An SU(N) antiferromagnet on a graph of six sites and nine bonds

Each site has one of N colours A, B, …, and Pᵢⱼ swaps two sites. Enclose the lowest eigenvalue E₀ of
  (a) H = P₁₂ + P₂₃ + 3P₂₄ + P₂₅ + P₂₆ + P₃₄ + 3P₃₆ + P₄₅ + 3P₅₆, with N = 3
  (b) H = 3P₁₂ + 4P₂₃ + 4P₂₄ + 4P₂₅ + 4P₂₆ + 4P₃₄ + 4P₃₆ + 4P₄₅ + 4P₅₆, with N = 3
  (c) H = 2P₁₂ + P₂₃ + P₂₄ + P₂₅ + P₂₆ + 3P₃₄ + 3P₃₆ + 3P₄₅ + 3P₅₆, with N = 3
  (d) H = 2P₁₂ + P₂₃ + P₂₄ + P₂₅ + P₂₆ + P₃₄ + P₃₆ + P₄₅ + P₅₆, with N = 3

Bounds are rounded outwards (lower ones down, upper ones up). Percentages come from the rounded numbers as printed.

(a) Each swap is ±1, so E₀ ≥ −15. A group of sites is classified by Young diagrams of at most N rows, written by their row lengths. The sum of the swaps of a new site with the group equals the content of the new box, its column minus its row (Jucys and Murphy). Too few colours forbid the lowest contents. The swaps of two new sites with a group add up to their two contents minus their own swap, which must be 1 if their boxes share a row and −1 if they share a column. Split H into the left sides of
  (1/2)(P₂₃ + P₂₅ + P₃₆ + P₅₆) ≥ −1: adding 2 and 6 to {3, 5} gives at least 1 − 2 − 1 from (1, 1), −1 + 0 − 1 from (2)
  (1/2)(P₁₂ + P₂₃ + P₂₄) ≥ −1: site 2's box has content at least 1 − N = −2
  (1/2)(P₁₂ + P₂₄ + P₂₅) ≥ −1: site 2's box has content at least −2
  P₂₄ + P₃₄ + P₄₅ + P₂₆ + P₃₆ + P₅₆ ≥ −3: adding 4 and 6 to {2, 3, 5} gives at least 1 + 2 − 1 from (1, 1, 1), 0 − 2 − 1 from (2, 1), −1 + 0 − 1 from (3)
  P₂₄ + (3/2)P₃₆ + (3/2)P₅₆ ≥ −4
The shared terms add up: 1 + 1/2 + 1/2 + 1 = 3 for P₂₄; 3/2 + 1/2 + 1 = 3 for P₃₆, P₅₆; 1/2 + 1/2 = 1 for P₂₃, P₂₅, P₁₂. So E₀ ≥ −10.

For an upper bound, take the antisymmetric states of colours ABC on sites 1, 2 and 4; ABC on sites 3, 5 and 6. A swap is −1 within a group, and between groups its mean is the chance that the two colours agree. So ⟨H⟩ = −1 + 1/3 + 3·(−1) + 1/3 + 1/3 + 1/3 + 3·(−1) + 1/3 + 3·(−1) = −25/3 ≤ −8.3333.

Hence −10 ≤ E₀ ≤ −8.3333, a gap of 13% of the trial energy's depth below the spectrum's mean (at 5). Numerically (uncertified) E₀ ≈ −8.4272, so the lower bound has 94% of the slack.

(b) Each swap is ±1, so E₀ ≥ −35. Split H into the left sides of
  3(P₁₂ + P₂₃ + P₂₄ + P₂₅ + P₂₆) ≥ −6: site 2's box has content at least −2
  2(P₃₄ + P₃₆ + P₄₅ + P₅₆) ≥ −4: adding 3 and 5 to {4, 6} gives at least 1 − 2 − 1 from (1, 1), −1 + 0 − 1 from (2)
  P₂₃ + P₃₄ + P₃₆ + P₂₅ + P₄₅ + P₅₆ ≥ −3: adding 3 and 5 to {2, 4, 6} gives at least 1 + 2 − 1 from (1, 1, 1), 0 − 2 − 1 from (2, 1), −1 + 0 − 1 from (3)
  P₂₄ + P₃₄ + P₄₅ + P₂₆ + P₃₆ + P₅₆ ≥ −3: adding 4 and 6 to {2, 3, 5} gives at least 1 + 2 − 1 from (1, 1, 1), 0 − 2 − 1 from (2, 1), −1 + 0 − 1 from (3)
Here 3 + 1 = 4 for P₂₃, P₂₄, P₂₅, P₂₆; 2 + 1 + 1 = 4 for P₃₄, P₃₆, P₄₅, P₅₆. So E₀ ≥ −16.

For an upper bound, take the antisymmetric states of colours ABC on sites 1, 3 and 6; ABC on sites 2, 4 and 5. So ⟨H⟩ = 3·(1/3) + 4·(1/3) + 4·(−1) + 4·(−1) + 4·(1/3) + 4·(1/3) + 4·(−1) + 4·(−1) + 4·(1/3) = −29/3 ≤ −9.6666.

Hence −16 ≤ E₀ ≤ −9.6666, a gap of 30% of the trial energy's depth below the spectrum's mean (at 35/3). Numerically E₀ ≈ −15.8102, so the upper bound has 97% of the slack.

(c) Each swap is ±1, so E₀ ≥ −18. Split H into the left sides of
  P₁₂ + P₂₃ + P₂₄ + P₂₅ + P₂₆ ≥ −2: site 2's box has content at least −2
  3(P₃₄ + P₃₆ + P₄₅ + P₅₆) ≥ −6: adding 3 and 5 to {4, 6} gives at least 1 − 2 − 1 from (1, 1), −1 + 0 − 1 from (2)
  P₁₂ ≥ −1
Here 1 + 1 = 2 for P₁₂. So E₀ ≥ −9.

For an upper bound, take the antisymmetric states of colours ABC on sites 1, 2 and 3; ABC on sites 4, 5 and 6. So ⟨H⟩ = 2·(−1) − 1 + 1/3 + 1/3 + 1/3 + 3·(1/3) + 3·(1/3) + 3·(−1) + 3·(−1) = −6.

Hence −9 ≤ E₀ ≤ −6, a gap of 25% of the trial energy's depth below the spectrum's mean (at 6). Numerically E₀ ≈ −8.4495, so the upper bound has 82% of the slack.

(d) Each swap is ±1, so E₀ ≥ −10. Split H into the left sides of
  P₁₂ + P₂₃ + P₂₄ + P₂₅ + P₂₆ ≥ −2: site 2's box has content at least −2
  P₃₄ + P₃₆ + P₄₅ + P₅₆ ≥ −2: adding 3 and 5 to {4, 6} gives at least 1 − 2 − 1 from (1, 1), −1 + 0 − 1 from (2)
  P₁₂ ≥ −1
Here 1 + 1 = 2 for P₁₂. So E₀ ≥ −5.

For an upper bound, take the antisymmetric states of colours ABC on sites 1, 2 and 5; ABC on sites 3, 4 and 6. So ⟨H⟩ = 2·(−1) + 1/3 + 1/3 − 1 + 1/3 − 1 − 1 + 1/3 + 1/3 = −10/3 ≤ −3.3333.

Hence −5 ≤ E₀ ≤ −3.3333, a gap of 25% of the trial energy's depth below the spectrum's mean (at 10/3). Numerically E₀ ≈ −4.4495, so the upper bound has 67% of the slack.